Three strictly correlated electrons in a dot of 11 squares

In the continuous plane, the density ρ is constant on unit squares, listed with their lowest corners: A (0,0) 0.95, B (1,0) 0.35, C (2,0) 0.2, D (3,0) 0.15, E (0,1) 0.35, F (1,1) 0.25, G (2,1) 0.15, H (3,1) 0.15, J (1,2) 0.15, K (2,2) 0.15, L (3,2) 0.15. Pairs at distance d repel with w = 1/d. V is the least mean repulsion of any plan, a joint distribution of the 3 positions with density ρ.

Bounds on V are rounded outwards (lower ones down, upper ones up). Gaps come from the printed numbers.

With ∫rρ = (4.6, 3.3) and ∫r²ρ = 16.40, the mean d² of a pair is at most (16.40 − 32.05/3) ≈ 5.72, which would need a fixed centre of mass. As w is falling and convex in d², V ≥ 1.254.

A plan on cell centres becomes a continuous one, with the same distances, when all particles slide together across their cells. This one gives V ≤ 1.684:
probability | cells | d² | repulsion, rounded
0.05 | ABJ | 1, 5, 4 | 1.000 + 0.447 + 0.500 = 1.947
0.15 | ABK | 1, 8, 5 | 1.000 + 0.354 + 0.447 = 1.801
0.1 | ABL | 1, 13, 8 | 1.000 + 0.277 + 0.354 = 1.631
0.1 | ACE | 4, 1, 5 | 0.500 + 1.000 + 0.447 = 1.947
0.1 | ACJ | 4, 5, 5 | 0.500 + 0.447 + 0.447 = 1.394
0.15 | ADF | 9, 2, 5 | 0.333 + 0.707 + 0.447 = 1.487
0.15 | AEG | 1, 5, 4 | 1.000 + 0.447 + 0.500 = 1.947
0.05 | AEH | 1, 10, 9 | 1.000 + 0.316 + 0.333 = 1.649
0.1 | AFH | 2, 10, 4 | 0.707 + 0.316 + 0.500 = 1.523
0.05 | BEL | 2, 8, 10 | 0.707 + 0.354 + 0.316 = 1.377

For a lower bound, take any plan and round each coordinate up or down at random, independently and without bias, to a mesh of spacing h. That adds a variance of h²/6 on average, so if w″ ≤ κ the repulsion rises by at most κh²/6 for each pair and axis, or κh² in all. Lowering 1/d to (3c² − d²)/(2c³) for d < c makes κ = 2/c³. Whatever the plan, each cell's weight goes equally to its corners, giving node occupations m. So for any potential u on the nodes, the rounded plan costs at least the mesh bound, Σmu + min(repulsion − Σu), minimized over all their configurations. For h = 1 and c = 2.3, with an optimal u rounded:
y = 0, x = 0, 1, 2, 3, 4: m = 0.2375, 0.325, 0.1375, 0.0875, 0.0375; u = 0.327, 0.499, 0.468, 0.297, 0.078
y = 1, x = 0, 1, 2, 3, 4: m = 0.325, 0.475, 0.2375, 0.1625, 0.075; u = 0.421, 0.592, 0.592, 0.373, 0.112
y = 2, x = 0, 1, 2, 3, 4: m = 0.0875, 0.1875, 0.175, 0.15, 0.075; u = 0.315, 0.486, 0.469, 0.297, 0.078
y = 3, x = 1, 2, 3, 4: m = 0.0375, 0.075, 0.075, 0.0375; u = 0.236, 0.221, 0.128, 0
Rounded down, Σmu is 1.2469 and the minimum is 0.0225, with particles at (1, 0), (0, 2) and (3, 2).

Finer meshes, with upper bounds from sliding plans across cells of side h (the best of which stands for V in gap/V), give
h | nodes | c | mesh bound | κh², rounded up | V ≥ | V ≤ | gap/V | time
1 | 19 | 2.3 | 1.269 | 0.165 | 1.104 | 1.684 | 39% | 0.02 s
1/2 | 59 | 1.7 | 1.419 | 0.102 | 1.317 | 1.545 | 15% | 0.07 s
1/3 | 121 | 1.6 | 1.444 | 0.055 | 1.389 | 1.516 | 8.5% | 0.3 s
1/4 | 205 | 1.5 | 1.461 | 0.038 | 1.423 | 1.507 | 5.6% | 1 s
1/6 | 439 | 1.4 | 1.475 | 0.021 | 1.454 | 1.500 | 3.1% | 10 s

Averages over the finest plan (uncertified):
one electron in | the others' centre | nearest neighbour
A, around (0.5, 0.5) | (2.1, 1.4) | 1.5
B, around (1.5, 0.5) | (1.5, 1.6) | 1.4
C, around (2.5, 0.5) | (0.9, 1.4) | 1.9
D, around (3.5, 0.5) | (1.0, 1.1) | 2.5
E, around (0.5, 1.5) | (1.8, 0.8) | 1.4
F, around (1.5, 1.5) | (1.8, 0.7) | 1.5
G, around (2.5, 1.5) | (0.6, 0.7) | 2.0
H, around (3.5, 1.5) | (0.7, 0.8) | 2.5
J, around (1.5, 2.5) | (1.6, 0.5) | 2.0
K, around (2.5, 2.5) | (1.0, 0.6) | 2.3
L, around (3.5, 2.5) | (0.9, 0.7) | 2.5